Bottom of the lowest band, from local energies, in a tetragonal lattice with space group P42₁2

A particle in the infinite continuum has H = −∇² + V, where

V = −0.3 C₁ + 0.1 C₂ + 0.1 C₃
C₁ = cos z
C₂ = cos x sin z − cos y sin z
C₃ = sin 2x sin y + sin x sin 2y

The coordinates are the phases bᵢ·r of the cell's reciprocal basis, so ∇² = ∂x² + ∂y² + 1.5∂z², with energies in units of ħ²b₁²/2m. Reciprocal vectors G = (h, j, l) have integer entries, and |G|² = h² + j² + 1.5l². Bound the least energy E₀, which is measured from V's mean.

Bounds are rounded outwards (lower ones down, upper ones up). Percentages come from the printed numbers.

Term by term V ≥ −(0.3×1 + 0.1×2 + 0.1×2) = −0.7, and subdividing the cell proves V ≥ v = −0.454. To improve on E₀ ≥ −0.454, write H = (∇ + ∇S)†·(∇ + ∇S) + ε, with S real and periodic. Here ε = V + ∇²S − |∇S|² is the local energy of exp(−S). The first term is nonnegative and annihilates exp(−S), so min ε ≤ E₀ ≤ max ε (Barta).

Build S from C₁, C₂ and C₃. Each symmetrized wave C below has −∇²C = tC, so its coefficient in ∇Cᵢ·∇Cⱼ is that in CᵢCⱼ times (tᵢ + tⱼ − t)/2.

wave | t | size at most
C₁ | 1.5 | 1
C₂ | 2.5 | 2
C₃ | 5 | 2
C₄ = cos x cos y | 2 | 1
C₅ = cos 2x + cos 2y | 4 | 2
C₆ = cos 2z | 6 | 1
C₇ = sin 2x sin y cos z + sin x sin 2y cos z | 6.5 | 2
C₈ = cos x sin 2z − cos y sin 2z | 7 | 2
C₉ = cos x cos y cos 2z | 8 | 1
C₁₀ = cos 3x cos y + cos x cos 3y | 10 | 2
C₁₁ = cos 2x cos 2z + cos 2y cos 2z | 10 | 2
C₁₂ = sin 3x sin y sin z − sin x sin 3y sin z | 11.5 | 2
C₁₃ = cos 4x + cos 4y | 16 | 2
C₁₄ = cos 3x cos 3y | 18 | 1
C₁₅ = cos 4x cos 2y + cos 2x cos 4y | 20 | 2

C₁² = 1/2 + (1/2) C₆, so |∇C₁|² = 3/4 − (3/4) C₆
C₁C₂ = (1/2) C₈, so ∇C₁·∇C₂ = −(3/4) C₈
C₁C₃ = C₇, so ∇C₁·∇C₃ = 0
C₂² = 1/2 − C₄ + (1/4) C₅ − (1/2) C₆ + C₉ − (1/4) C₁₁, so |∇C₂|² = 5/4 − (3/2) C₄ + (1/8) C₅ + (1/4) C₆ − (3/2) C₉ + (5/8) C₁₁
C₂C₃ = (1/2) C₁₂, so ∇C₂·∇C₃ = −C₁₂
C₃² = 1/2 + (1/2) C₄ − (1/4) C₅ − (1/2) C₁₀ − (1/4) C₁₃ + (1/2) C₁₄ + (1/4) C₁₅, so |∇C₃|² = 5/2 + 2 C₄ − (3/4) C₅ + (3/4) C₁₃ − 2 C₁₄ − (5/4) C₁₅

For S = s₁C₁ + s₂C₂ + s₃C₃, ε has mean −0.75 s₁² − 1.25 s₂² − 2.5 s₃², and its terms include C₁ times −0.3 − 1.5 s₁, C₂ times 0.1 − 2.5 s₂ and C₃ times 0.1 − 5 s₃.

The coefficients −0.2, 0.04 and 0.02 would make ∇²S cancel V. Taking just that, S = −0.2 C₁ + 0.04 C₂ + 0.02 C₃ gives
ε = −0.033 + 0.0016 C₄ + 0.0001 C₅ + 0.0296 C₆ − 0.012 C₈ + 0.0024 C₉ − 0.001 C₁₁ + 0.0016 C₁₂ − 0.0003 C₁₃ + 0.0008 C₁₄ + 0.0005 C₁₅.
The waves add up to at most 0.06540 in size, so E₀ ≥ −0.0984.

Tuned for the true minimum, S = −0.18 C₁ + 0.038 C₂ + 0.02 C₃ gives
ε = −0.027105 − 0.03 C₁ + 0.005 C₂ + 0.001366 C₄ + 0.0001195 C₅ + 0.023939 C₆ − 0.01026 C₈ + 0.002166 C₉ − 0.0009025 C₁₁ + 0.00152 C₁₂ − 0.0003 C₁₃ + 0.0008 C₁₄ + 0.0005 C₁₅.
At (0, π, 3π/2), ε ≈ −0.0586, and subdivision proves −0.0640 ≤ ε ≤ 0.032 everywhere.

Since min ε is concave in S, it can be maximized numerically, and then proved by subdivision. The listed waves join S in order of their terms' sizes in the last ε above. The shortfall is measured from the upper end of −0.0324397 ≤ E₀ ≤ −0.0324396, which Ritz's method and a Schur complement give in 521 fully symmetric functions (the ground state is positive, so it has that symmetry).

waves in S | rounded coefficients of C₁, C₂, C₃ | E₀ ≥ | relative shortfall | time
C₁, C₂ and C₃ | −0.18, 0.037, 0.020 | −0.0617 | 90% | 69 ms
+ C₆, C₈ | −0.20, 0.040, 0.020 | −0.0393 | 21% | 0.1 s
+ C₉, C₁₁, C₁₂ | −0.20, 0.040, 0.020 | −0.0373 | 15% | 0.2 s
+ C₄, C₅, C₇, C₁₀, C₁₃, C₁₄, C₁₅ | −0.20, 0.040, 0.020 | −0.0353 | 8.8% | 0.6 s
+ 15 more from the previous row's ε | −0.20, 0.040, 0.020 | −0.032522 | 0.25% | 1.1 s

Add one wave to C₁, C₂ and C₃ and optimize again, for six of the twelve others. C₄ with a rounded coefficient of 0.0012 gives E₀ ≥ −0.0594 (removing 7.9% of the shortfall), C₆ with 0.0032 gives −0.0550 (23%), C₈ with −0.00040 gives −0.0590 (9.2%), C₉ with −0.00046 gives −0.0597 (6.8%) and C₁₁ with 9.0×10⁻⁵ gives −0.0606 (3.8%). C₁₂ removes little or nothing.

Second-order perturbation theory gives −0.3²×(1/2)/1.5 − 0.1²×(1/2)/2.5 − 0.1²×(1/2)/5 ≈ −0.03300, which is provably too low, by about 1.7% of |E₀|.